Density-matrix bounds for phosphinoborane (H₂BPH₂) as the orbital space grows

The model geometry is Cs, with these bond lengths in Å: B–P 1.86; B–H1, B–H2 1.20; P–H3, P–H4 1.41. Angles: H1–B–P 119°, H3–P–B 105°. Dihedrals: H1–B–P–H3 42°, H2–B–P–H3 −148°. H(M) is the Coulomb Hamiltonian of 10 electrons in the 5 highest filled orbitals of restricted Hartree–Fock/def2-SVP and the first M − 5 of their MP2 natural virtual orbitals, with 7 inner orbitals (6 a′, 1 a″) kept full. This finite model is defined by its integrals in double precision, and its lower bounds say nothing about the continuum.

Orbitals (Cs labels; main atomic weights):
1 (a′): σ(B–P, B–H); H1/H2 1s 36%, B 2s 34%
2 (a″): mixed; H3/H4 1s 34%, P 3p 33%, B 2p 18%
3 (a″): σ(B–H); H1/H2 1s 35%, B 2p 33%, H3/H4 1s 20%
4 (a′): σ(B–P); P 3p 37%, B 2p 34%
5 (a′): on P; P 3p 75%, B 2p 12%
6 (a′): σ*(B–P); B 2p 41%, P 3p 24%, non-valence 16%
7 (a″): σ*(P–H); P 3p 45%, H3/H4 1s 35%
8 (a′): σ*(B–P); B 2p 35%, P 3p 18%, non-valence 35%
9 (a″): σ*(B–H); B 2p 31%, H1/H2 1s 31%, non-valence 30%
10 (a′): σ*(B–H); H1/H2 1s 45%, B 2s 30%

E(M) is its lowest singlet eigenvalue, in millihartree (mEh) from the Hartree–Fock determinant Φ, at −367.5977 hartree. How tight are the lower bounds at M = 6, 8, 9 and 10, and does a bound for one space hold in the next?

Energy bounds are rounded outwards (lower ones down, upper ones up), and the tabulated MP2, CCSD and CCSD(T) energies towards E. The gaps and percentages that follow come from the printed numbers, and are rounded up where marked ≤.

⟨H⟩ is linear in the one- and two-electron density matrices (the moments), so its minimum under conditions that every state obeys is a lower bound, here certified in interval arithmetic. The minimizing moments are called the optimum. With annihilators a, occupations n = a†a and their total N, ⟨B†B⟩ ≥ 0 for any linear combination B of monomials aa (D), a†a† (Q) or a†a (G). For aaa (T1) or a†aa (T2), the three-electron terms cancel in ⟨B†B + BB†⟩ ≥ 0. The moments are spin-invariant, and obey the sum rules ⟨X(N − 10)⟩ = ⟨XS_z⟩ = 0 for X = 1 or a†a.

The MP2 occupations of orbitals 6 to 10 are 0.024, 0.017, 0.016, 0.013, 0.010. Full CI gives the trial states Ψ, which are numerically exact.
M | determinants | totally symmetric singlet functions | distinct moments | E ≤
6 | C(6,5)² = 36 | 13 | 204 | −11.7984
8 | C(8,5)² = 3,136 | 606 | 583 | −37.4539
9 | C(9,5)² = 15,876 | 2,676 | 906 | −49.819
10 | C(10,5)² = 63,504 | 9,772 | 1,358 | −64.32

Lower bounds, each with its gap over the correlation energy −E(M) and its seconds (– was not run):
M | DQ | DQG | DQG+T1 | DQG+T1+T2
6 | −11.7985 (≤ 0.00085%, 0.02) | −11.7985 (≤ 0.00085%, 0.04) | −11.7985 (≤ 0.00085%, 0.08) | −11.7985 (≤ 0.00085%, 0.3)
8 | −140.0 (274%, 0.1) | −44.05 (18%, 0.2) | −39.241 (4.8%, 0.5) | −37.5390 (0.23%, 4.1)
9 | −268 (438%, 0.3) | −63.34 (27%, 0.4) | −54.09 (8.6%, 1.2) | −50.028 (0.42%, 12)
10 | −462 (618%, 0.6) | −85.9 (34%, 1.1) | −70.79 (10%, 2.8) | –
At M = 6 there are only two holes, for which Q is exact.

At M = 8 (moments are uncertified), the DQG optimum violates T1, for example on orbitals 2 [mixed], 4 [σ(B–P)], 6 [σ*(B–P)], 7 [σ*(P–H)] and 8 [σ*(B–P)]. Take B₁ = a₈↑a₆↑a₂↑ and B₂ = a₈↑a₇↑a₄↑ (braces are anticommutators).
rounded mean of | Ψ | DQG
{B₁†, B₁} = n₂↑n₆↑n₈↑ + (1−n₂↑)(1−n₆↑)(1−n₈↑) = 1 − n₂↑ − n₆↑ − n₈↑ + n₂↑n₆↑ + n₂↑n₈↑ + n₆↑n₈↑ | 0.0049 | 0.0055
{B₂†, B₂} = n₄↑n₇↑n₈↑ + (1−n₄↑)(1−n₇↑)(1−n₈↑) | 0.0021 | 0.0005
{B₁†, B₂} = [n₈↑ + (1−n₈↑)]a†₂↑a†₆↑a₇↑a₄↑ = a†₂↑a†₆↑a₇↑a₄↑ | −0.0023 | −0.0032
In the last column the cross term's size exceeds the Cauchy–Schwarz limit √(0.0055×0.0005) = 0.0017. For B = B₁ + 2B₂, ⟨B†B + BB†⟩ = 0.0055 + 4×0.0005 − 4×0.0032 = −0.0053, against 0.0041 in Ψ. Alone, this 2×2 block gives E ≥ −43.96, closing 1.4% of the gap.

At M = 8, the DQG optimum violates T2, for example on orbitals 2 [mixed], 4 [σ(B–P)], 6 [σ*(B–P)] and 7 [σ*(P–H)]. Take B₁ = a†₄↓a₇↑a₆↑ and B₂ = a†₇↓a₇↑a₂↑.
rounded mean of | Ψ | DQG
{B₁†, B₁} = (1−n₄↓)n₆↑n₇↑ + n₄↓(1−n₆↑)(1−n₇↑) = n₄↓ − n₄↓n₆↑ − n₄↓n₇↑ + n₆↑n₇↑ | 0.9703 | 0.9734
{B₂†, B₂} = n₂↑n₇↑(1−n₇↓) + (1−n₂↑)(1−n₇↑)n₇↓ | 0.0017 | 0.0002
{B₁†, B₂} = −[n₇↑ + (1−n₇↑)]a†₆↑a†₇↓a₄↓a₂↑ = −a†₆↑a†₇↓a₄↓a₂↑ | 0.0177 | 0.0317
In the last column the cross term's size exceeds the Cauchy–Schwarz limit √(0.9734×0.0002) = 0.0140. For B = B₁ − 20B₂, ⟨B†B + BB†⟩ = 0.9734 + 400×0.0002 − 40×0.0317 = −0.2146, against 0.9423 in Ψ. Alone, this 2×2 block gives E ≥ −43.92, closing 2.0% of the gap.

At M = 9, the DQG optimum violates T1, for example on orbitals 2 [mixed], 4 [σ(B–P)], 5 [on P] and 7 [σ*(P–H)]. Take B₁ = a₇↑a₅↑a₂↑ and B₂ = a₇↑a₄↑a₂↑.
rounded mean of | Ψ | DQG
{B₁†, B₁} = n₂↑n₅↑n₇↑ + (1−n₂↑)(1−n₅↑)(1−n₇↑) = 1 − n₂↑ − n₅↑ − n₇↑ + n₂↑n₅↑ + n₂↑n₇↑ + n₅↑n₇↑ | 0.0048 | 0.0030
{B₂†, B₂} = n₂↑n₄↑n₇↑ + (1−n₂↑)(1−n₄↑)(1−n₇↑) | 0.0040 | 0.0004
{B₁†, B₂} = [n₂↑n₇↑ − (1−n₂↑)(1−n₇↑)]a†₅↑a₄↑ = −(1 − n₂↑ − n₇↑)a†₅↑a₄↑ | 0.0020 | 0.0027
In the last column the cross term's size exceeds the Cauchy–Schwarz limit √(0.0030×0.0004) = 0.0011. For B = B₁ − B₂, ⟨B†B + BB†⟩ = 0.0030 + 0.0004 − 2×0.0027 = −0.0020, against 0.0048 in Ψ. Alone, this 2×2 block gives E ≥ −63.28, closing 0.4% of the gap.

At M = 9, the DQG optimum violates T2, for example on orbitals 2 [mixed], 4 [σ(B–P)], 5 [on P], 6 [σ*(B–P)], 7 [σ*(P–H)] and 8 [σ*(B–P)]. Take B₁ = a†₂↓a₈↑a₇↑, B₂ = a†₆↓a₈↑a₄↑ and B₃ = a†₈↓a₈↑a₅↑.
rounded mean of | Ψ | DQG
{B₁†, B₁} = (1−n₂↓)n₇↑n₈↑ + n₂↓(1−n₇↑)(1−n₈↑) = n₂↓ − n₂↓n₇↑ − n₂↓n₈↑ + n₇↑n₈↑ | 0.9781 | 0.9805
{B₂†, B₂} = n₄↑(1−n₆↓)n₈↑ + (1−n₄↑)n₆↓(1−n₈↑) | 0.0053 | 0.0032
{B₃†, B₃} = n₅↑n₈↑(1−n₈↓) + (1−n₅↑)(1−n₈↑)n₈↓ | 0.0030 | 0.0023
{B₁†, B₂} = −[n₈↑ + (1−n₈↑)]a†₆↓a†₇↑a₄↑a₂↓ = −a†₆↓a†₇↑a₄↑a₂↓ | 0.0170 | 0.0317
{B₁†, B₃} = [n₈↑ + (1−n₈↑)]a†₇↑a†₈↓a₅↑a₂↓ = a†₇↑a†₈↓a₅↑a₂↓ | 0.0027 | 0.0083
{B₂†, B₃} = −[n₈↑ + (1−n₈↑)]a†₄↑a†₈↓a₆↓a₅↑ = −a†₄↑a†₈↓a₆↓a₅↑ | −0.0021 | −0.0030
For B = B₁ − 15B₂ − 15B₃, the last column gives ⟨B†B + BB†⟩ = 0.9805 + 225×0.0032 + 225×0.0023 − 30×0.0317 − 30×0.0083 − 450×0.0030 = −0.3320, against 1.3096 in Ψ. Alone, this 3×3 block gives E ≥ −63.30, closing 0.3% of the gap.

The best bounds enclose the fall in E at each step. The last two columns name the first trial state that lies below the smaller space's lower bound.
step | at least | at most | undercuts DQG | undercuts DQ
6 → 8 | −11.7985 − (−37.4539) = 25.6554 | −11.7984 − (−37.5390) = 25.7406 | M = 8 | M = 8
8 → 9 | −37.5390 − (−49.819) = 12.28 | −37.4539 − (−50.028) = 12.5741 | M = 9 | none here
9 → 10 | −50.028 − (−64.32) = 14.292 | −49.819 − (−70.79) = 20.971 | M = 10 | none here
So a bound does not carry over: the best one for M = 6, 8 or 9 is provably false in the next space.

Floating-point approximations, and the side of E(M) on which the bounds put them:
M | MP2 | CCSD | CCSD(T)
6 | −7.3 above | −11.7984 undecided | −11.7984 undecided
8 | −27.8 above | −37.19 above | −37.360 above
9 | −38.5 above | −49.41 above | −49.686 above
10 | −48.7 above | −63.79 above | −64.16 above
With all 40 virtual orbitals, MP2 gives −167.6.